Anisotropic chiral Rabi model: which of two sectors lies lower

A doublet (σz = ±1, σ₊ = σ₋† = |↑⟩⟨↓|) couples to untruncated oscillators a and b. In units of a's quantum,
H = a†a + 1.25b†b + 0.25σz + 0.6(aσ₊ + a†σ₋) + 0.2(b†σ₊ + bσ₋).
E₁ is the lowest energy among the states that H connects to |0,0,↓⟩ (no quanta in a, none in b), and E₂ the same for |0,0,↑⟩. Enclose E₂ − E₁.

Bounds, which may include a small safety margin, are rounded outwards (lower ones down, upper ones up), and pivots are rounded down. Gaps come from the printed numbers.

First sector. aσ₊ annihilates |0,0,↓⟩, and b†σ₊ and a†σ₋ alternately generate |0,0,↓⟩, |0,1,↑⟩, |1,1,↓⟩, |1,2,↑⟩, |2,2,↓⟩, …. In this chain d(n) = ⟨n|H|n⟩ and β(n) = ⟨n−1|H|n⟩², counting sites from 0.
|j,j,↓⟩: d(2j) = j + 1.25j − 0.25 = 2.25j − 0.25, β(2j) = 0.36j.
|j,j+1,↑⟩: d(2j+1) = j + 1.25(j+1) + 0.25 = 2.25j + 1.5, β(2j+1) = 0.04(j+1).
Thus d = −0.25, 1.5, 2, 3.75, 4.25, 6, 6.5, 8.25, … and β = 0, 0.04, 0.36, 0.08, 0.72, 0.12, 1.08, 0.16, ….

Second sector. bσ₋ annihilates |0,0,↑⟩, and a†σ₋ and b†σ₊ alternately generate |0,0,↑⟩, |1,0,↓⟩, |1,1,↑⟩, |2,1,↓⟩, |2,2,↑⟩, ….
|j,j,↑⟩: d(2j) = j + 1.25j + 0.25 = 2.25j + 0.25, β(2j) = 0.04j.
|j+1,j,↓⟩: d(2j+1) = (j+1) + 1.25j − 0.25 = 2.25j + 0.75, β(2j+1) = 0.36(j+1).
Thus d = 0.25, 0.75, 2.5, 3, 4.75, 5.25, 7, 7.5, … and β = 0, 0.36, 0.04, 0.72, 0.08, 1.08, 0.12, 1.44, ….

In the first sector, ψ = (50, −6, 2) has Σψ² = 2540 and Σdψ² = −625 + 54 + 8 = −563, and the links subtract 2(300√0.04 + 12√0.36) ≥ 134.4, so ⟨H⟩ ≤ (−563 − 134.4)/2540 ≤ −0.274. For any weight q > 0, a link can lower the energy by at most qψ(n)² + (β/q)ψ(n−1)², by a completed square. So H ≥ diag R, with R(n) = d(n) − q(n) − β(n+1)/q(n+1) and q(0) = 0. In the second sector, q(2j) = 1.25j and q(2j+1) = 1.25(j+1) give
R(2j) = 2.25j + 0.25 − 1.25j − 0.288 = j − 0.038,
R(2j+1) = 2.25j + 0.75 − 1.25(j+1) − 0.032 = j − 0.532.
Beyond site 3, R(n) ≥ R(5) = 1.468 ≥ x = −0.156, so there the pivots of H − x, eliminated inwards by p(n) = d(n) − x − β(n+1)/p(n+1), are at least q(n). From q(4) = 2.5, rounding down:
p(3): 3.156 − 0.08/2.5 → 3.124
p(2): 2.656 − 0.72/3.124 → 2.425
p(1): 0.906 − 0.04/2.425 → 0.889
p(0): 0.406 − 0.36/0.889 → 0.001
All are positive, so E₂ ≥ −0.156 > −0.274 ≥ E₁.

Conversely, for E₂, ψ = (20, −14, 1) has Σψ² = 597 and Σdψ² = 100 + 147 + 2.5 = 249.5, and the links subtract 2(280√0.36 + 14√0.04) ≥ 341.6, so ⟨H⟩ ≤ (249.5 − 341.6)/597 ≤ −0.154. For E₁, q(2j) = 1.6j and q(2j+1) = 1.6(j+1) give
R(2j) = 2.25j − 0.25 − 1.6j − 0.025 = 0.65j − 0.275,
R(2j+1) = 2.25j + 1.5 − 1.6(j+1) − 0.225 = 0.65j − 0.325.
Beyond site 3, R(n) ≥ R(5) = 0.975 ≥ x = −0.276, and from q(4) = 3.2:
p(3): 4.026 − 0.72/3.2 → 3.801
p(2): 2.276 − 0.08/3.801 → 2.254
p(1): 1.776 − 0.36/2.254 → 1.616
p(0): 0.026 − 0.04/1.616 → 0.001
Hence 0.118 ≤ E₂ − E₁ ≤ −0.154 + 0.276 = 0.122.

With more digits, and the two gaps' sum relative to the splitting of about 0.120:
last site kept | E₁ | E₂ | both gaps/splitting | decided | time
1 | [−0.2758, −0.2725] | [−0.161, −0.149] | 0.13 | yes | 6 ms
2 | [−0.274772, −0.274745] | [−0.15525, −0.15467] | 0.0051 | yes | 6 ms
3 | [−0.2747674, −0.2747660] | [−0.1551211, −0.1551160] | 5.4e-5 | yes | 7 ms
So 0.1196449 ≤ E₂ − E₁ ≤ 0.1196514 from the last row, against 0.5 without the coupling. The last row's upper states have ⟨a†a⟩ ≈ 0.00107, ⟨b†b⟩ ≈ 0.0162 and ⟨σz⟩ ≈ −0.970, against ⟨a†a⟩ ≈ 0.315, ⟨b†b⟩ ≈ 0.00228 and ⟨σz⟩ ≈ 0.375 (uncertified).

With the couplings scaled by λ:
λ | E₂ − E₁
0.25 | [0.459, 0.460]
0.5 | [0.364, 0.365]
0.75 | [0.246, 0.247]
1 | [0.119, 0.120]
1.25 | [−0.00882, −0.00881]
1.5 | [−0.136, −0.135]
2 | [−0.374, −0.373]
Both levels are continuous in λ, so they cross between λ = 1 and 1.25.